Eight quantum particles joined as a tree with five leaves: bounds from springs

Eight distinguishable particles of mass 1 move in the one-dimensional continuum at zero total momentum. They are bonded along 12, 13, 14, 15, 26, 67, 68, and H = Σpᵢ²/2mᵢ + Σ_bonds v(r), with ħ = 1. Bound the ground-state energy E for v = √r and v = r.

Bounds are rounded outwards (lower ones down, upper ones up), and the constants in their formulas in the safe direction. Percentages come from the printed numbers.

If the kinetic energy is at least Σap², with each p conjugate to its bond, then E is at least the sum of the lowest levels e(a) of ap² + v. The naive split divides each particle's 1/2m equally among its bonds. Any springs kr²/2 on the bonds give a split that wastes nothing: if their ground state has ⟨r²⟩ = (1/2)D on a bond, then a = kD²/2 and p = Σₗ⟨rₗ·r⟩pₗ/⟨r²⟩ (optimized Hall–Post). In the tables D, a and e are rounded down in turn, and sums count each bond of a row. For k = 1 the normal modes' z = ω² solve (z − 1)³(z − 4)(z³ − 7z² + 10z − 2) = 0, and are 0.238, 1, 1, 1, 1.64, 4, 5.12, so Σω = ΣD ≈ 9.031.
bonds | naive a | D | a
12 | 1/8 + 1/4 = 3/8 | 1.21567 | 0.73892
13, 14, 15 | 1/8 + 1/2 = 5/8 | 1.30548 | 0.85213
26 | 1/4 + 1/6 = 5/12 | 1.24351 | 0.77315
67, 68 | 1/6 + 1/2 = 2/3 | 1.32789 | 0.88164

For v = √r, scaling gives e(a) ≥ 1.05961 a^(1/5). The best springs obey k ∝ 1/D^(3/4), solved by iteration (0.07 s) and rounded.
bond | naive e | e at k = 1 | tuned k | D | a | e
12 | 0.8708 | 0.99739 | 1 | 1.22123 | 0.74570 | 0.99921
13 (×3) | 0.9645 | 1.02623 | 0.92 | 1.35945 | 0.85012 | 1.02575
26 | 0.8894 | 1.00646 | 0.98 | 1.25878 | 0.77641 | 1.00731
67 (×2) | 0.9770 | 1.03324 | 0.91 | 1.39006 | 0.87918 | 1.03267
Summing over bonds gives E ≥ 6.6077 (naive), 7.14902 (k = 1) and 7.14911 (tuned k). Parabolas α + 0.596 kr²/2 that touch v lie above it, so envelope theory gives Σα + (1/2)Σω ≤ 5.0613 + 4.3685 × √0.596, and E ≤ 8.4339. A Gaussian with variances sD has ⟨H⟩ ≤ 1.0922/s + 6.1841 s^(1/4), so E ≤ 7.2112 at s = 0.757. Write it as exp(−ρ²/4s). Any function of this hyperradius ρ sees at most −0.62412∇² + 3.9074 √ρ in 7 dimensions, the operator that reproduces those terms, so E ≤ 7.1953. On a tree, a product of two-body ground states has no cross terms, so E ≤ 7 e(1) ≤ 7.4174, as e(1) ≤ 1.05962.
Thus 7.14911 ≤ E ≤ 7.1953. Relative to the best upper bound, the three splits fall short by 8.2%, 0.64% and 0.64%, and the envelope misses by 17%. Tuning the springs closes under 1% of the gap left at k = 1.

For v = r, scaling gives e(a) ≥ 1.01879 a^(1/3). The best springs obey k ∝ 1/√D, solved by iteration (0.09 s) and rounded.
bond | naive e | e at k = 1 | tuned k | D | a | e
12 | 0.7346 | 0.921051 | 1 | 1.21847 | 0.74233 | 0.922465
13 (×3) | 0.8710 | 0.965872 | 0.96 | 1.33164 | 0.85116 | 0.965506
26 | 0.7609 | 0.935059 | 0.99 | 1.25174 | 0.77559 | 0.936042
67 (×2) | 0.8899 | 0.976896 | 0.94 | 1.36829 | 0.87994 | 0.976267
Summing over bonds gives E ≥ 5.8883 (naive), 6.707518 (k = 1) and 6.707559 (tuned k). Parabolas α + 1.39 kr²/2 that touch v lie above it, so envelope theory gives Σα + (1/2)Σω ≤ 2.6126 + 4.4327 × √1.39, and E ≤ 7.8387. A Gaussian with variances sD has ⟨H⟩ ≤ 1.1082/s + 6.4023 √s, so E ≤ 6.7432 at s = 0.493. Functions of its hyperradius see at most −0.63326∇² + 2.5076 ρ in 7 dimensions, so E ≤ 6.7335. On a tree, a product of two-body ground states has no cross terms, so E ≤ 7 e(1) ≤ 7.1316, as e(1) ≤ 1.0188.
Thus 6.707559 ≤ E ≤ 6.7335. Relative to the best upper bound, the three splits fall short by 13%, 0.39% and 0.39%, and the envelope misses by 16%. Tuning the springs closes under 1% of the gap left at k = 1.